Stark shift of 2-methoxythiophene at 20 kV/cm

Treat 2-methoxythiophene (SMILES COc1cccs1), with the dihedral S–C–O–C near 180°, as a rigid rotor with principal axes a, b and c, ignoring nuclear spin and any torsion or inversion (whose tunnelling can average away a component of a real dipole). Its calculated dipole (B3LYP/def2-SVPD) is 1.16 D along the a axis and 1.48 D along the b axis. With no angular momentum about the field, a state is a function of the field's direction n = (x, y, z) in the frame (a, b, c). In GHz, with its rounded rotational constants, a coupling of 0.5034 per D·kV/cm and L = −i n×∇ on the unit sphere,

H = 4.8 L_x² + 1.79 L_y² + 1.31 L_z² − 11.7x − 14.9y.

Bound its lowest eigenvalue E, and how well 20 kV/cm orients the dipole. All claims are about this model, not about experiment.

Bounds, including derived ones and any figure marked "at least", are rounded outwards (lower ones down, upper ones up), and the field term's minimum is rounded down. Gaps and percentages come from the printed bounds.

The field term alone gives E ≥ −18.9447. To use the kinetic energy, take Barta's bound E ≥ min Hψ/ψ with ψ = exp(k·n). The linear part of this local energy is (3.1k_x − 11.7)x + (6.11k_y − 14.9)y, when k_z = 0, and the rest is −4.8(n×k)_x² − 1.79(n×k)_y² − 1.31(n×k)_z². Cancelling the linear part, with k ≈ (3.77, 2.44, 0), proves E ≥ −54.1, worse than before. The better choice k = (1.1, 1.05, 0) has

Hψ/ψ ≈ −8.29x − 8.485y − 1.444x² + 3.026xy − 1.585y² − 7.458z².

Add 7.46(x² + y² + z² − 1), which is zero, and complete the squares:

6.016(x + 0.2515y − 0.689)² + 5.494(y − 0.5824)² + 0.0021z² − 12.179.

Done in exact fractions, this gives E ≥ −12.18.

From above, k = (1.5, 1.4, 0) has |⟨n⟩| = coth 2|k| − 1/(2|k|) = 0.7568604, with |k| = 2.051828, and energy (0.7568604/2.051828)(1.55·1.5² + 3.055·1.4² − 11.7·1.5 − 14.9·1.4). Hence E ≤ −10.673.

For a convergent ladder, keep the spherical harmonics up to J, and within the rest replace the field term by its minimum, about −18.9447. That lowers H and leaves only shell J + 1 coupled; higher shells lie above 1.31(J + 2)(J + 3) − 18.9447. At J = 0 the coupled levels solve E = −11.7²/[3(−15.84 − E)] − 14.9²/[3(−12.83 − E)], the rest of shell 1 lies at −12.35, and the bound is the least of all these.

J | lower | Ritz (upper) | gap/|E| | time
0 | −21 | 0 | 195% | 4 ms
1 | −14.9 | −8.7 | 58% | 6 ms
2 | −11.11 | −10.53 | 5.4% | 6 ms
3 | −10.779 | −10.753 | 0.24% | 7 ms
4 | −10.76795 | −10.76727 | 0.0063% | 7 ms
5 | −10.767735 | −10.767723 | 0.00011% | 8 ms
6 | −10.767732 | −10.767731 | 9.3×10⁻⁶% | 10 ms

So the exponentials miss E by 13% from below and 0.88% from above, and the ladder passes them at J = 2 and J = 3. Second-order perturbation theory, −(11.7²/3.1 + 14.9²/6.11)/3 = −26.8, is too low by at least 16. Harmonic libration about the field, with quanta 7.045 and 11.76, gives half their sum less 18.9447, or −9.54, too high by at least 1.2. Taken alone, the dipole along a gives [−6.4874, −6.4873] and the dipole along b gives [−7.0743, −7.0742]; their sum is too low by at least 2.7.

E is concave in the field, and its slope against the relative field is −√(11.7² + 14.9²)⟨cos⟩, for the angle between dipole and field. At 19.8 and 20.2 kV/cm it is at least −10.62603 and −10.90969, against at most −10.76773 midway. So (−10.62603 + 10.76773)/0.01 ≤ √(11.7² + 14.9²)⟨cos⟩ ≤ (−10.76773 + 10.90969)/0.01, and for 2-methoxythiophene ⟨cos⟩ lies in [0.7479, 0.7494]. The last Ritz state has ⟨n⟩ = (0.55, 0.52, 0), uncertified, for a dipole along (0.618, 0.787, 0). The next eigenvalue of this H, 3.1 above E without a field, lies in [−3.045989, −3.045984] by the last row's matrices, which is 7.72174 to 7.72175 above it.

Gaps and ratios use the printed bounds unless stated. Intermediate decimals and uncertified values are each rounded from full precision. The comparisons with E use the table's best bounds, which are tighter than the worked exponentials'.